The low levels of Li₄H¹²⁺ as a square pyramid

Nuclei 1–4 (charge 3) are at height z = 0, 0.7 from the z axis, at azimuths 0°, 90°, 180° and 270°; nucleus 5 (charge 1) is at (0,0,1). They are held fixed. An electron in ℝ³, at distances r₁, …, r₅ from them, has H = −½Δ − 3/r₁ − 3/r₂ − 3/r₃ − 3/r₄ − 1/r₅ in atomic units. Which levels lie below −6.845, and in what order?

Bounds are rounded outwards (lower ones down, upper ones up). Gaps come from the printed bounds.

The point group C₄v makes the sites within {1–4} equivalent. Its 5 symmetry sectors are named here by a function that belongs to each, about the centroid, (s) being the invariant one and φ the azimuth; (x,y) is 2-fold. The second level of (s) is called 2(s). One s orbital on each of the 5 sites spans 2×(s), (x,y) and (x²−y²), and the 15 p orbitals span 3×(s), 4×(x,y), (xy), 2×(x²−y²) and (sin 4φ).

The table gives the distances Rᵢⱼ and, from their unrounded values, the potential of the other charges Zⱼ and ⟨H⟩ (rounded up) in each nucleus's own 1s orbital.
site | to 1 | to 2 | to 3 | to 4 | to 5 | Σ Zⱼ/Rᵢⱼ | 1s energy
1 | 0 | 0.990 | 1.4 | 0.990 | 1.22 | 9.02 | −13.4
5 | 1.22 | 1.22 | 1.22 | 1.22 | 0 | 9.83 | −8.43

By Birman–Schwinger, the levels below −(3.7)²/2 are as many as the eigenvalues above 3.7 of Σ ZᵢPᵢₙ/n, where Zᵢ is site i's charge and Pᵢₙ projects on its shell n of Sturmians (hydrogen orbitals with exponent 3.7) in the inner product of −½Δ + 6.845. Past shell N, replacing 1/n by 0 can only lower that count, and by 1/(N+1) only raise it. The larger count is finite once 13/(N+1) < 3.7, from N = 3 on. Interval arithmetic gives these numbers of levels in each sector, and of states in all:
N | (s) | (x,y) | (xy) | (x²−y²) | others | states | time
2 | ≥1 | ≥0 | ≥0 | ≥0 | ≥0 | ≥1 | 10 ms
3 | 2–5 | 1–5 | 0–1 | 0–3 | 0 | 4–19 | 30 ms
4 | 3–4 | 1–3 | 0–1 | 1 | 0 | 6–12 | 30 ms
6 | 4 | 2 | 1 | 1 | 0 | 10 | 50 ms
So exactly 10 states, not counting spin, lie below −6.845.

Moving the exponent from 3.7 until a count changes encloses each level E.
level | N=4 (0.2 s) | N=8 (0.4 s) | N=13 (4.0 s) | functions | last gap/(−E)
1(s) | [−15.9, −14.5] | [−15.43, −15.26] | [−15.382, −15.343] | 607 | 0.3%
2(s) | [−10.01, −9.23] | [−9.885, −9.856] | [−9.8771, −9.8720] | 607 | 0.05%
3(s) | [−9.00, −6.86] | [−8.340, −8.245] | [−8.313, −8.293] | 607 | 0.2%
4(s) | [−7.98, −6.08] | [−7.56, −7.45] | [−7.525, −7.498] | 607 | 0.4%
1(x,y) | [−14.1, −11.3] | [−13.19, −12.91] | [−13.107, −13.033] | 1022 | 0.6%
2(x,y) | [−7.75, −5.75] | [−7.278, −7.240] | [−7.2683, −7.2621] | 1022 | 0.09%
1(xy) | [−8.20, −5.96] | [−7.935, −7.900] | [−7.9269, −7.9206] | 464 | 0.08%
1(x²−y²) | [−12.7, −7.5] | [−11.23, −10.76] | [−11.09, −10.95] | 555 | 1%
Of 21 pairs of levels in different sectors, these columns order 10, 21 and 21. N = 13 proves 1(s) < 1(x,y) < 1(x²−y²) < 2(s) < 3(s) < 1(xy) < 4(s) < 2(x,y).

The first excitation, to 1(x,y), costs between 2.23 and 2.35.

With all lengths times 2, N = 13 gives 1(s) in [−9.41, −9.19], 1(x,y) in [−9.17, −8.90], 1(x²−y²) in [−8.98, −8.66], 2(s) in [−6.63, −6.49], 3(s) in [−6.086, −6.074], 1(xy) in [−5.704, −5.690], 4(s) in [−5.100, −5.074] and 2(x,y) in [−5.54, −5.42]. So on the way 4(s) crosses 2(x,y).